Bounds on the spin states of two spin-1/2 ions joined by a ligand at 100°

The cluster has four orbitals and six electrons, with model parameters in eV:
- ions A and B: orbital d₁ at ε = −3; U = 5
- ligand L: orbitals x and y at ε = −6; U = 3, J = 0.6
Each atom has Σ εᵢnᵢ + U Σ nᵢ↑nᵢ↓, plus Kanamori's (U − 5J/2)nᵢnⱼ − 2J Sᵢ·Sⱼ + J(c†ᵢ↑c†ᵢ↓cⱼ↓cⱼ↑ + h.c.) for each pair of its orbitals. The hopping −t Σσ (c†ᵢσ cⱼσ + h.c.) has t = 0.46 for A(d₁)–L(x); t = −0.46 for B(d₁)–L(x); t = 0.39 for A(d₁)–L(y) and B(d₁)–L(y); t = 0.1 for A(d₁)–B(d₁).

E(S) is this finite model's lowest energy with total spin S, measured from −18 eV, the rounded minimum without hopping. Which spin is lowest, and how much of the Hilbert space does a proof need?

Bounds are rounded outwards (lower ones down, upper ones up, after a tiny safety margin that can shift even round values). Differences and percentages come from the printed numbers.

Write n(s) for an atom with n electrons and spin s. The atomic multiplets used below are
- A and B: 0(0) at 0; 1(1/2) at −3; 2(0) at −1
- L: 2(1) at −10.8; 2(0) at −9.6 and −8.4; 3(1/2) at −12; 4(0) at −12

Sort the states of spin S into classes by the multiplet on each atom, merging classes that differ by a symmetry of the bond pattern. If a state's parts have lengths xₖ, then ⟨H⟩ ≥ Σ fₖxₖ² − 2Σ τₖₗxₖxₗ, where fₖ is class k's atomic energy and τₖₗ, for l < k, is the norm of the hopping between two classes. So this comparison matrix's lowest eigenvalue bounds E(S) from below. The matrix has five classes for S = 0 and three classes for S = 1. Hopping within a class lowers f by the amount shown.

class | A L B | f | τ to earlier rows, S = 0 | τ to earlier rows, S = 1 | x² at the bound, S = 0 | true weight
1 | 1(1/2) 4(0) 1(1/2) | 0 | – | – | 0.821 | 0.863
2 | 2(0) 3(1/2) 1(1/2) | 2 | 0.853 to 1, 0.100 within | 0.853 to 1, 0.100 within | 0.165 | 0.133
3 | 2(0) 4(0) 0(0) | 5 | 0.200 to 1, 0.853 to 2 | no such state | 0.009 | 0.002
4 | 2(0) 2(1) 2(0) | 5.2 | no such state | 0.853 to 2 | – | –
5 | 2(0) 2(0) 2(0) | 6.4 | 0.853 to 2 | no such state | 0.003 | 0.002
6 | 2(0) 2(0) 2(0) | 7.6 | 0.853 to 2 | no such state | 0.002 | 0.0001

With their entries unrounded, the matrices' lowest eigenvalues are at least −0.405 and −0.345. Next, keep all states below a cut in f. Alone they give an upper bound. Keeping their coupling to the rest, whose own block is replaced by floors from its comparison matrix, gives a lower bound. For S = 0 the cuts keep 1, 5 and 7 of 10 states. The last row is a verified diagonalization, and the others took 0.06 s in all.

method | E(0) | E(1)
classes by charge alone | ≥ −0.393 | ≥ −0.345
classes by multiplet | ≥ −0.405 | ≥ −0.345
cut at 1 eV | [−0.405, 0.001] | [−0.345, 0.001]
cut at 3 eV | [−0.344, −0.316] | [−0.329, −0.312]
cut at 6 eV | [−0.344, −0.329] | [−0.329, −0.328]
all states | [−0.3436, −0.3435] | [−0.3290, −0.3289]

For S = 0 the multiplet bound misses the last row's upper end by 0.0615 eV, or 18% of |E(0)|, which measures the gain from hopping. Making the true state's couplings between classes all negative changes nothing, so the slack comes from its parts not attaining the norms and floors. Finer classes needn't help: for S = 0, splitting the charge classes by multiplet lowers the bound. The ground state is a singlet, and the triplet is 14.5 to 14.7 meV higher. Given its upper bound, the rows down to the cut at 3 eV already exclude the other spin shown.

With every hopping scaled, the bound by multiplet and a numerical eigenvector give these brackets.

factor | E(0) | E(1) | width/|E(0)|
0.25 | [−0.02396, −0.02318] | [−0.02286, −0.02253] | 3.4%
0.5 | [−0.0984, −0.0912] | [−0.0907, −0.0882] | 7.9%
1.5 | [−0.897, −0.712] | [−0.716, −0.677] | 26%
2 | [−1.522, −1.160] | [−1.162, −1.096] | 31%